Building the Kantorovich potential of six electrons on 11 sites of a honeycomb lattice

A finite lattice model has six electrons, at most one per site. Along two unit vectors at 60°, the sites are A (2,0), B (4,0), C (2,1), D (3,1), E (1,2), F (3,2), G (4,2), H (1,3), J (4,3), K (5,3), L (0,4):

  A   B
   C D
  E   F G
   H     J K
  L

The gate-screened pair energy 200(1/r − 1/√(r² + 4)) is rounded to w = 111, 40, 29, 15, 11, 8, 7, 5, 4, 4, 3 at squared distances r² = 1, 3, 4, 7, 9, 12, 13, 16, 19, 21, 27. The mean occupations are ρ = A 0.5, B 0.3, C 0.5, D 0.8, E 0.5, F 0.8, G 0.5, H 0.8, J 0.3, K 0.3, L 0.7. A plan is a mixture of configurations (lists of occupied sites) with these means, and V is the least mean repulsion of any plan. No quantum state with these occupations has less.

The pair energies are
   B   C   D   E   F   G   H   J   K   L
A 29 111  40  40  15   8  15   4   3   8
B     40 111  15  40  29  11  11   7   5
C        111 111  40  15  40   8   4  15
D             40 111  40  29  15   8  11
E                 29  11 111   7   4  40
F                    111  40  40  15  15
G                         15 111  40   8
H                             11   5 111
J                                111   7
K                                      4

Given any potential u on the sites, call a configuration's repulsion minus its sum of u its net energy. If c is the lowest of the 462 net energies, averaging gives V ≥ c + Σ u_i ρ_i. Start from the Fermi–Amaldi potential, 5/6 of Σ_{j≠i} w_ij ρ_j, rounded: u = A 127, B 163, C 248, D 230, E 217, F 214, G 175, H 193, J 133, K 72, L 125. The lowest is BCEFJL, with c = 423 − 163 − 248 − 217 − 214 − 133 − 125 = −677, so V ≥ −677 + 1091 = 414.

If every lowest configuration has at most k electrons in a set S, but ρ(S) > k, raising u on S by δ gains δ(ρ(S) − k), until a fuller configuration ties. Each step scans many sets for an S with a large gain. It lists the configurations that are lowest, then one that ties with them soonest and its present net energy.
1. S = DFGH has ρ = 2.9 but gets 1 from BCEFJL. BCFGHK has 3 there, at 452 − 163 − 248 − 214 − 175 − 193 − 72 = −613, so δ = 64/2 = 32. Now u = (127, 163, 248, 262, 217, 246, 207, 225, 133, 72, 125), c = −709, V ≥ 474.8.
2. S = DFH has ρ = 2.4 but gets at most 2 from BCEFJL, BCFGHK. ADEFHJ has 3 there, at 547 − 127 − 262 − 217 − 246 − 225 − 133 = −663, so δ = 46. Now u = (127, 163, 248, 308, 217, 292, 207, 271, 133, 72, 125), c = −801, V ≥ 493.2.
3. S = CDEFGL has ρ = 3.8 but gets 3 from ADEFHJ, BCFGHK. ADEFJL has 4 there, at 422 − 127 − 308 − 217 − 292 − 133 − 125 = −780, so δ = 21. Now u = (127, 163, 269, 329, 238, 313, 228, 271, 133, 72, 146), c = −864, V ≥ 510.
4. S = ABCDEHL has ρ = 4.1 but gets at most 4 from ADEFHJ, ADEFJL, BCFGHK. BCDGHL has 5 there, at 591 − 163 − 269 − 329 − 228 − 271 − 146 = −815, so δ = 49. Now u = (176, 212, 318, 378, 287, 313, 228, 320, 133, 72, 195), c = −1060, V ≥ 514.9.
5. S = BDFK has ρ = 2.2 but gets 2 from ADEFHJ, ADEFJL, BCDGHL. ADEFHK has 3 there, at 505 − 176 − 378 − 287 − 313 − 320 − 72 = −1041, so δ = 19. Now u = (176, 231, 318, 397, 287, 332, 228, 320, 133, 91, 195), c = −1098, V ≥ 518.7.
6. S = FG has ρ = 1.3 but gets 1 from ADEFHJ, ADEFHK, ADEFJL, BCDGHL. BCFGHL has 2 there, at 535 − 231 − 318 − 332 − 228 − 320 − 195 = −1089, so δ = 9. Now u = (176, 231, 318, 397, 287, 341, 237, 320, 133, 91, 195), c = −1107, V ≥ 521.4.
7. S = CDFGJK has ρ = 3.2 but gets 3 from ADEFHJ, ADEFHK, ADEFJL, BCDGHL, BCFGHL. CDFHKL has 4 there, at 559 − 318 − 397 − 341 − 320 − 91 − 195 = −1103, so δ = 4. Now u = (176, 231, 322, 401, 287, 345, 241, 320, 137, 95, 195), c = −1119, V ≥ 522.2.
8. S = DFG has ρ = 2.1 but gets 2 from ADEFHJ, ADEFHK, ADEFJL, BCDGHL, BCFGHL, CDFHKL. ADEFGL has 3 there, at 527 − 176 − 401 − 287 − 345 − 241 − 195 = −1118, so δ = 1. Now u = (176, 231, 322, 402, 287, 346, 242, 320, 137, 95, 195), c = −1121, V ≥ 522.3.
9. S = GJK has ρ = 1.1 but gets 1 from ADEFGL, ADEFHJ, ADEFHK, ADEFJL, BCDGHL, BCFGHL, CDFHKL. CDGHKL has 2 there, at 456 − 322 − 402 − 242 − 320 − 95 − 195 = −1120, so δ = 1. Now u = (176, 231, 322, 402, 287, 346, 243, 320, 138, 96, 195), c = −1122, V ≥ 522.4.

The lowest configurations can now be mixed into ρ, and such a plan attains the bound:
probability | configuration | repulsion | sum of u
0.2 | ADEFHJ | 547 | 1669
0.2 | BCFGHL | 535 | 1657
0.1 | ADEFGL | 527 | 1649
0.1 | ADEFHK | 505 | 1627
0.1 | ADEFJL | 422 | 1544
0.1 | BCDGHL | 591 | 1713
0.1 | CDFHKL | 559 | 1681
0.1 | CDGHKL | 456 | 1578
Hence V = 0.2·547 + 0.2·535 + 0.1·527 + 0.1·505 + 0.1·422 + 0.1·591 + 0.1·559 + 0.1·456 = 522.4, which is 131.68 below the mean field, Σ_{i<j} w_ij ρ_i ρ_j = 654.08. Relative to that 131.68, the gap was 82% initially, 22% after step 2, 2.8% after step 5, 0.15% after step 7 and 0.076% after step 8.